Which solvable potential comes closest to the field of an exponential charge?

In the continuum in three dimensions, H = −½∇² + V(r) in atomic units, with V(r) = −1/r + (1/r + 1)e^(−2r). With n radial nodes, bound the levels (n = 0, ℓ = 0), (n = 0, ℓ = 1), (n = 1, ℓ = 1) and (n = 2, ℓ = 0) by pointwise comparison with solvable potentials. Errors, in brackets, are relative to the binding energy.

Bounds are rounded outwards (lower ones down, upper ones up). Errors and the gap come from the printed numbers.

Let U be V plus the centrifugal term. If U − W ≥ c everywhere, min–max puts each level above c plus W's level, and U − W ≤ c puts it below. Each c is proved in interval arithmetic, for rounded parameters. Only some of the forms tried are listed. On each side the last is the best, leaving aside any that barely improves on a simpler one. Errors are measured from the middle of the node count's interval.

For n = 0, ℓ = 0, U = −1/r + (1/r + 1)e^(−2r), and a validated node count gives −0.2928 < E < −0.2927.
- The Coulomb form, W = ½[s(s − 1)/r² − b/r], has the level ½[−b²/(2n + 2s)²]. With s = 1 and b = 1.25: W = −0.625/r and U − W ≥ −0.1682, tightest at r ≈ 1.6. Adding ½[−(1.25/2)²] ≈ −0.1953 gives E ≥ −0.364 (24%).
- The Pöschl–Teller form, W = ½[α²s(s − 1)/sinh²(αr) − α²b(b + 1) sech²(αr)], has the level ½[−α²(b − s − 2n)²] if b > s + 2n. With α = 0.51, s = 0.94 and b = 1.75: W = −0.00733482/sinh²(0.51r) − 0.625865625 sech²(0.51r) and U − W ≥ −0.2225, tightest at r ≈ 0.74 and 2.9. Adding ½[−(0.51·0.81)²] ≈ −0.0853 gives E ≥ −0.308 (5.2%).
- From below, the search found no gain from moving s away from 1 in the Coulomb form.
- Pöschl–Teller, with α = 0.33, s = 1 and b = 3.15: W = −0.711797625 sech²(0.33r) and U − W ≤ 0.0016, tightest at r ≈ 2.1 and ∞. Adding ½[−(0.33·2.15)²] ≈ −0.2517 gives E ≤ −0.250 (15%).
- Kratzer, with s = 1.58 and b = 2.42: W = 0.4582/r² − 1.21/r and U − W ≤ 0.0244, tightest at r ≈ 1.1 and 4.2. Adding ½[−(2.42/3.16)²] ≈ −0.2932 gives E ≤ −0.268 (8.5%).
- The trigonometric Rosen–Morse form, W = ½[s(s − 1)α²/sin²(αr) − bα cot(αr)], has the level ½[−b²/(2n + 2s)² + α²(n + s)²] inside a wall at π/α. With α = 0.23, s = 1.43 and b = 1.9: W = 0.016264105/sin²(0.23r) − 0.2185 cot(0.23r) and U − W ≤ −0.1051, tightest at r ≈ 0.86 and 3.2. Adding ½[0.3289² − (1.9/2.86)²] ≈ −0.1666 gives E ≤ −0.271 (7.4%).
The gap is 13%. This is how far the two best curves lie from U:
r | 0.57 | 1.2 | 2.3 | 3.8 | 5.7
probability inside r | 2% | 14% | 51% | 86% | 98%
Pöschl–Teller, below | 0.0092 | 0.0124 | 0.0052 | 0.0104 | 0.0546
trigonometric Rosen–Morse, above | 0.0630 | 0.0095 | 0.0053 | 0.0022 | 0.0297

For n = 0, ℓ = 1, U = −1/r + (1/r + 1)e^(−2r) + 1/r², and a validated node count gives −0.11924 < E < −0.11923.
- Pöschl–Teller, with α = 0.26, s = 1.54 and b = 2.45: W = 0.02810808/sinh²(0.26r) − 0.2856945 sech²(0.26r) and U − W ≥ −0.09807, tightest at r ≈ 2.2 and 6.1. Adding ½[−(0.26·0.91)²] ≈ −0.02799 gives E ≥ −0.1261 (5.8%).
- Coulomb, with s = 2 and b = 1.97: W = 1/r² − 0.985/r and U − W ≥ −0.00334, tightest at r ≈ 4.0. Adding ½[−(1.97/4)²] ≈ −0.12128 gives E ≥ −0.1247 (4.6%).
- The oscillator form, W = ½[s(s − 1)/r² + b²r²], has the level ½[b(4n + 2s + 1)]. With s = 2 and b = 0.0658: W = 1/r² + 0.00216482r² and U − W ≤ −0.2444, tightest at r ≈ 6.1. Adding ½[0.0658·5] ≈ 0.1645 gives E ≤ −0.079 (34%).
- Pöschl–Teller, with α = 0.16, s = 2 and b = 4.71: W = 0.0256/sinh²(0.16r) − 0.34424448 sech²(0.16r) and U − W ≤ 0.0002, tightest at r ≈ 4.9 and ∞. Adding ½[−(0.16·2.71)²] ≈ −0.0940 gives E ≤ −0.093 (22%).
- Kratzer, with s = 2.26 and b = 2.34: W = 1.4238/r² − 1.17/r and U − W ≤ 0.01711, tightest at r ≈ 1.0 and 4.9. Adding ½[−(2.34/4.52)²] ≈ −0.134006 gives E ≤ −0.1168 (2.0%).

For n = 1, ℓ = 1, U = −1/r + (1/r + 1)e^(−2r) + 1/r², and a validated node count gives −0.05370 < E < −0.05369.
- Pöschl–Teller, with α = 0.15, s = 1.25 and b = 4.07: W = 0.003515625/sinh²(0.15r) − 0.232142625 sech²(0.15r) and U − W ≥ −0.05326, tightest at r ≈ 2.3 and 13. Adding ½[−(0.15·0.82)²] ≈ −0.00756 gives E ≥ −0.0609 (13%).
- Coulomb, with s = 2 and b = 2: W = 1/r² − 1/r and U − W ≥ 0, tightest at r = ∞. Adding ½[−(2/6)²] ≈ −0.05556 gives E ≥ −0.0556 (3.5%).
- Oscillator, with s = 2 and b = 0.0109: W = 1/r² + 0.000059405r² and U − W ≤ −0.07374, tightest at r ≈ 20. Adding ½[0.0109·9] ≈ 0.04905 gives E ≤ −0.0246 (54%).
- Pöschl–Teller, with α = 0.053, s = 2 and b = 8.64: W = 0.002809/sinh²(0.053r) − 0.1169802432 sech²(0.053r) and U − W ≤ 0.00003, tightest at r ≈ 15 and ∞. Adding ½[−(0.053·4.64)²] ≈ −0.03024 gives E ≤ −0.0302 (44%).
- Kratzer, with s = 2.21 and b = 2.12: W = 1.33705/r² − 1.06/r and U − W ≤ 0.00268, tightest at r ≈ 0.80 and 11. Adding ½[−(2.12/6.42)²] ≈ −0.05452 gives E ≤ −0.0518 (3.5%).

For n = 2, ℓ = 0, U = −1/r + (1/r + 1)e^(−2r), and a validated node count gives −0.04646 < E < −0.04645.
- Pöschl–Teller, with α = 0.2, s = 0.78 and b = 5.07: W = −0.003432/sinh²(0.2r) − 0.615498 sech²(0.2r) and U − W ≥ −0.06355, tightest at r ≈ 0.83 and 13. Adding ½[−(0.2·0.29)²] ≈ −0.00168 gives E ≥ −0.0653 (41%).
- Coulomb, with s = 1 and b = 2: W = −1/r and U − W ≥ 0, tightest at r = ∞. Adding ½[−(2/6)²] ≈ −0.05556 gives E ≥ −0.0556 (20%).
- Oscillator, with s = 1 and b = 0.0061: W = 0.000018605r² and U − W ≤ −0.05007, tightest at r ≈ 30. Adding ½[0.0061·11] ≈ 0.03355 gives E ≤ −0.0165 (64%).
- Pöschl–Teller, with α = 0.037, s = 1 and b = 10.5: W = −0.082653375 sech²(0.037r) and U − W ≤ 0.00001, tightest at r ≈ 21 and ∞. Adding ½[−(0.037·5.5)²] ≈ −0.020706 gives E ≤ −0.0206 (56%).
- Kratzer, with s = 1.45 and b = 2.09: W = 0.32625/r² − 1.045/r and U − W ≤ 0.00156, tightest at r ≈ 15. Adding ½[−(2.09/6.9)²] ≈ −0.04587 gives E ≤ −0.0443 (4.6%).

By these comparisons, the step from (n = 1, ℓ = 1) up to (n = 2, ℓ = 0) is between −0.004 and 0.012, which leaves their order open.